Magnetization curves of an Ising model on the square lattice, with J₁, J₂, J₃, J₄ and J₆

The infinite square lattice consists of the integer points (x, y), with metric R² = x² + y². Each site has a spin σ = ±1, and H = Σ J σᵢσⱼ, counting each pair once, with couplings labelled by symmetry class.

class | R² | example | pairs per site
1 | 1 | (0,0) to (1,0) | 2
2 | 2 | (0,0) to (1,1) | 2
3 | 4 | (0,0) to (2,0) | 2
4 | 5 | (0,0) to (2,1) | 4
6 | 9 | (0,0) to (3,0) | 2

Bound the least energy per site E₀ at each magnetization M from 0 to 1, for (J₁, J₂, J₃, J₄, J₆) = (20, −13, 11, 9, 8), (3, 2, 2, 2, 1), (6, 1, 3, −2, 1) and (6, −1, 2, 1, −1).

With spatial averages M = ⟨σ⟩ and C = ⟨σᵢσⱼ⟩, the energy per site is E = 2J₁C₁ + 2J₂C₂ + 2J₃C₃ + 4J₄C₄ + 2J₆C₆. An inequality that holds in every state of a small cluster can be averaged over all the cluster's symmetry images. That makes it a linear constraint on these moments in any configuration, periodic or not. Below, a, b, c, … are the values on a cluster's sites, in order, and brackets give the classes of their pairs. Coexisting domains of two structures attain the chord between their points (M, E). Kanamori's method proves a chord to be E₀ by writing E minus the chord as a sum of nonnegative terms.

For (20, −13, 11, 9, 8), E = 40C₁ − 26C₂ + 22C₃ + 36C₄ + 16C₆. A search of periodic cells suggests these structures, with moments (M, C₁, C₂, C₃, C₄, C₆):
I: σ = −1 only where x + y ≡ 0 mod 2 (2-site √2×√2 cell); (0, −1, 1, 1, −1, −1); E = −96
II: σ = −1 only where x − y ≡ 0 mod 4 (4-site cell); (1/2, 0, 1/2, 0, 0, 0); E = −13
III: σ = +1 everywhere; (1, 1, 1, 1, 1, 1); E = 88

On the pair a (0,0), b (3,0) [in class 6], L₁ = ⟨(1−a)(1−b)⟩ = 1 − 2M + C₆ ≥ 0.
On (0,0), (2,1) [in class 4], L₂ = ⟨(1−a)(1−b)⟩ = 1 − 2M + C₄ ≥ 0.
On (0,0), (1,0) [in class 1], L₃ = ⟨(1−a)(1−b)⟩ = 1 − 2M + C₁ ≥ 0.
On the right triangle a (0,0), b (2,0), c (1,1) [ac, bc in class 2; ab in 3], ⟨(a+b−c)²⟩ = 3 − 4C₂ + 2C₃ ≥ 1, as the sum is odd, so L₄ = 1 − 2C₂ + C₃ ≥ 0.
On a (−1,0), b (0,0), c (1,0), d (0,2) [ab, bc in 1; ac, bd in 3; ad, cd in 4], ⟨(a+b+c+d−1)²⟩ = 5 − 8M + 4C₁ + 4C₃ + 4C₄ ≥ 1, so L₅ = 1 − 2M + C₁ + C₃ + C₄ ≥ 0.
Chord I–II is exact, as E − (166M − 96) = 16L₁ + 27L₂ + 31L₃ + 13L₄ + 9L₅ ≥ 0.
On (0,0), (2,0) [in class 3], L₆ = ⟨(1−a)(1−b)⟩ = 1 − 2M + C₃ ≥ 0.
Chord II–III is exact, as E − (202M − 114) = 16L₁ + 36L₂ + 40L₃ + 13L₄ + 9L₆ ≥ 0.

So in a field, with energy E − hM, M = 0 for 0 < h < 166, M = 1/2 for 166 < h < 202 and M = 1 for h > 202. A linear program at fixed M also bounds E₀, starting from the range that the one-site moment leaves each term alone (Fréchet's inequalities). The table gives its bound at the M of I and II as larger clusters are admitted, and the worst gap there, relative to the 96 by which I beats a random arrangement with the same M, which has E = 0.

M | 0 | 1/2 | gap
each term alone (Fréchet) | −140 | −26 | 46%
plus L on ≤ 3 sites | −114 | −13 | 19%
plus L on ≤ 4 sites | −96 | −13 | 0

For (3, 2, 2, 2, 1), E = 6C₁ + 4C₂ + 4C₃ + 8C₄ + 2C₆. The candidates are:
I: M = 0, E = −8
IV: σ = −1 only at (0,0), (1,1), (1,3), with periods (2,2), (2,−2) (8-site 2√2×2√2 cell); (1/4, −1/2, 1/2, 1/2, −1/2, −1/2); E = −4
II: M = 1/2, E = 2
V: σ = −1 only at (0,0), with periods (2,2), (2,−2) (8-site 2√2×2√2 cell); (3/4, 1/2, 1/2, 1/2, 1/2, 1/2); E = 12
III: M = 1, E = 24

On the square a (0,0), b (1,0), c (0,1), d (1,1) [ab, ac, bd, cd in 1; ad, bc in 2], ⟨(a+b+c+d−1)²⟩ = 5 − 8M + 8C₁ + 4C₂ ≥ 1, so L₇ = 1 − 2M + 2C₁ + C₂ ≥ 0.
On the parallelogram a (0,−1), b (−1,0), c (2,0), d (1,1) [ab, cd in 2; ac, ad, bd in 4; bc in 6], ⟨(a+b+c+d−1)²⟩ = 5 − 8M + 4C₂ + 6C₄ + 2C₆ ≥ 1, so L₈ = 2 − 4M + 2C₂ + 3C₄ + C₆ ≥ 0.
On the straight row a (−1,0), b (0,0), c (1,0), d (2,0) [ab, bc, cd in 1; ac, bd in 3; ad in 6], ⟨(a+b+c+d−1)²⟩ = 5 − 8M + 6C₁ + 4C₃ + 2C₆ ≥ 1, so L₉ = 2 − 4M + 3C₁ + 2C₃ + C₆ ≥ 0.
Chord I–IV is exact, as E − (16M − 8) = (16/5)L₅ + (4/5)L₇ + (8/5)L₈ + (2/5)L₉ ≥ 0.
On a (0,−1), b (1,−1), c (−1,0), d (0,0), e (1,0), f (2,0), g (0,1), k (1,1) [ab, ad, be, cd, de, dg, ef, ek, gk in 1; ac, ae, bd, bf, cg, dk, eg, fk in 2; ag, bk, ce, df in 3; af, ak, bc, bg, ck, fg in 4; cf in 6], ⟨(a+b+c+d+e+f+g+k−3)²⟩ = 17 − 48M + 18C₁ + 16C₂ + 8C₃ + 12C₄ + 2C₆ ≥ 1, so L₁₀ = 8 − 24M + 9C₁ + 8C₂ + 4C₃ + 6C₄ + C₆ ≥ 0.
On a (0,−1), b (−2,0), c (0,0), d (2,0), e (0,1), f (−1,2), g (1,2), add these lines, whose means follow the arrows:
  −(f + g) − 2(a + b + c + d + e) → −12M
  ac + ce → 2C₁
  ae + bc + cd + fg → 4C₃
  ab + ad + be + bf + cf + cg + de + dg → 8C₄
Over 2⁷ states the least sum is −6, so L₁₁ = 3 − 6M + C₁ + 2C₃ + 4C₄ ≥ 0.
Chord IV–II is exact, as E − (24M − 10) = (3/2)L₁ + L₂ + (1/2)L₃ + (1/2)L₁₀ + L₁₁ ≥ 0.
On the sites of L₁₀, ⟨(a+b+c+d+e+f+g+k−5)²⟩ = 33 − 80M + 18C₁ + 16C₂ + 8C₃ + 12C₄ + 2C₆ ≥ 1, so L₁₂ = 16 − 40M + 9C₁ + 8C₂ + 4C₃ + 6C₄ + C₆ ≥ 0.
Chord II–V is exact, as E − (40M − 18) = (3/2)L₁ + 5L₂ + (3/2)L₃ + 2L₆ + (1/2)L₁₂ ≥ 0.
On (0,0), (1,1) [in class 2], L₁₃ = ⟨(1−a)(1−b)⟩ = 1 − 2M + C₂ ≥ 0.
Chord V–III is exact, as E − (48M − 24) = 2L₁ + 8L₂ + 6L₃ + 4L₆ + 4L₁₃ ≥ 0.
So M = 0 for 0 < h < 16, M = 1/4 for 16 < h < 24, M = 1/2 for 24 < h < 40, M = 3/4 for 40 < h < 48 and M = 1 for h > 48. At M = 0 the linear program's bound, with Fréchet's inequalities always kept, drops from −8 to −552/65 without L₅, −17/2 without L₇, −88/9 without L₈ and −208/25 without L₉. No other single L matters there.

For (6, 1, 3, −2, 1), E = 12C₁ + 2C₂ + 6C₃ − 8C₄ + 2C₆. The candidates are:
VI: σ = −1 only where 2x + y ≡ 0, 1 mod 4 (4-site cell); (0, −1/2, 0, 0, 1/2, −1/2); E = −11
VII: σ = −1 only at (0,0), (2,1), (1,2), (3,3), with periods (4,0), (0,4) (16-site 4×4 cell); (1/2, 0, 1/4, 0, 1/2, 0); E = −7/2
VIII: σ = −1 only where 2x − y ≡ 0 mod 5 (5-site √5×√5 cell); (3/5, 1/5, 1/5, 1/5, 3/5, 1/5); E = −2/5
III: M = 1, E = 14

On (0,0), (2,0), (1,2) [ab in 3; ac, bc in 4], (a+b−c)² ≥ 1 gives L₁₄ = 1 + C₃ − 2C₄ ≥ 0.
On a (−1,−1), b (0,0), c (1,0), d (0,1) [bc, bd in 1; ab, cd in 2; ac, ad in 4], ⟨(b+c+d−a−1)²⟩ = 5 − 4M + 4C₁ − 4C₄ ≥ 1, so L₁₅ = 1 − M + C₁ − C₄ ≥ 0.
On a (−1,0), b (0,0), c (1,0), d (2,0), e (−1,1), f (0,1), g (1,1), k (2,1), l (0,2), m (1,2), add:
  −(a + d + e + k) − 2(b + c + f + g) → −12M
  ab + bc + bf + cd + cg + ef + fg + fl + gk + gm → 10C₁
  be + ck + el + km → 4C₂
  ac + bd → 2C₃
  −(al + bk + ce + dm + em + kl) − 2(bm + cl) → −10C₄
Over 2¹⁰ states the least sum is −10, so L₁₆ = 5 − 6M + 5C₁ + 2C₂ + C₃ − 5C₄ ≥ 0.
Chord VI–VII is exact, as E − (15M − 11) = 2L₉ + L₁₄ + L₁₅ + L₁₆ ≥ 0.
Chord VII–VIII is exact, as E − (31M − 19) = 2L₁ + 7L₃ + (7/2)L₆ + (3/2)L₁₄ + L₁₆ ≥ 0.
Chord VIII–III is exact, as E − (36M − 22) = 2L₁ + 12L₃ + 2L₆ + 2L₁₃ + 4L₁₄ ≥ 0.
So M = 0 for 0 < h < 15, M = 1/2 for 15 < h < 31, M = 3/5 for 31 < h < 36 and M = 1 for h > 36. At M = 0 the linear program's bound drops from −11 to −14 without L₉, −64/5 without L₁₄, −262/23 without L₁₅ and −78/7 without L₁₆. No other single L matters there.

For (6, −1, 2, 1, −1), E = 12C₁ − 2C₂ + 4C₃ + 4C₄ − 2C₆. The candidates are:
I: M = 0, E = −12
IX: σ = −1 only where x − y ≡ 0 mod 3 (3-site cell); (1/3, −1/3, 1/3, −1/3, 1/3, 1); E = −20/3
X: σ = −1 only at (0,0), (2,1), with periods (3,0), (0,3) (9-site 3×3 cell); (5/9, 1/9, 1/3, 1/9, 1/3, 1); E = 4/9
XI: σ = −1 only at (0,0), with periods (3,0), (0,3) (9-site 3×3 cell); (7/9, 5/9, 5/9, 5/9, 5/9, 1); E = 8
III: M = 1, E = 16

On a (0,−1), b (−2,0), c (1,0), d (0,1) [ac, cd in 2; ad in 3; ab, bd in 4; bc in 6], ⟨(a+b−c+d−1)²⟩ = 5 − 4M − 4C₂ + 2C₃ + 4C₄ − 2C₆ ≥ 1, so L₁₇ = 2 − 2M − 2C₂ + C₃ + 2C₄ − C₆ ≥ 0.
Chord I–IX is exact, as E − (16M − 12) = 2L₄ + 6L₇ + 2L₁₇ ≥ 0.
On a (0,0), b (1,0), c (2,0), d (0,1), e (1,1), f (2,1) [ab, ad, bc, be, cf, de, ef in 1; ae, bd, bf, ce in 2; ac, df in 3; af, cd in 4], ⟨(a+b+c+d+e+f−3)²⟩ = 15 − 36M + 14C₁ + 8C₂ + 4C₃ + 4C₄ ≥ 1, so L₁₈ = 7 − 18M + 7C₁ + 4C₂ + 2C₃ + 2C₄ ≥ 0.
Chord IX–X is exact, as E − (32M − 52/3) = (29/3)L₃ + (5/3)L₆ + (5/3)L₁₇ + (1/3)L₁₈ + (1/3)(1 − C₆) ≥ 0.
On a (−1,0), b (0,0), c (1,0), d (2,0), e (0,1), f (1,1), g (2,1), k (−1,2), l (0,2), m (1,2), o (2,2), add:
  −2(a + k) − 4(d + o) − 6(b + c + e + f + g + l + m) → −54M
  bc + be + cf + dg + ef + el + fg + fm + go + lm → 10C₁
  ae + bf + ce + cg + df + ek + em + fl + fo + gm → 10C₂
  ac + bd + bl + cm + do + eg + km + lo → 8C₃
  al + bg + bk + bm + cl + co + dm + gl → 8C₄
  −(ad + ko) → −2C₆
Over 2¹¹ states the least sum is −24, so L₁₉ = 12 − 27M + 5C₁ + 5C₂ + 4C₃ + 4C₄ − C₆ ≥ 0.
Chord X–XI is exact, as E − (34M − 166/9) = (98/9)L₃ + (14/9)L₆ + (14/9)L₁₇ + (2/9)L₁₉ + (2/9)(1 − C₆) ≥ 0.
Chord XI–III is exact, as E − (36M − 20) = 2L₂ + 12L₃ + 3L₆ + L₁₇ + (1 − C₆) ≥ 0.
So M = 0 for 0 < h < 16, M = 1/3 for 16 < h < 32, M = 5/9 for 32 < h < 34, M = 7/9 for 34 < h < 36 and M = 1 for h > 36. At M = 0 the linear program's bound drops from −12 to −40/3 without L₄, −15 without L₇ and −16 without L₁₇. No other single L matters there.

The searches whose results were kept took 0.6 s.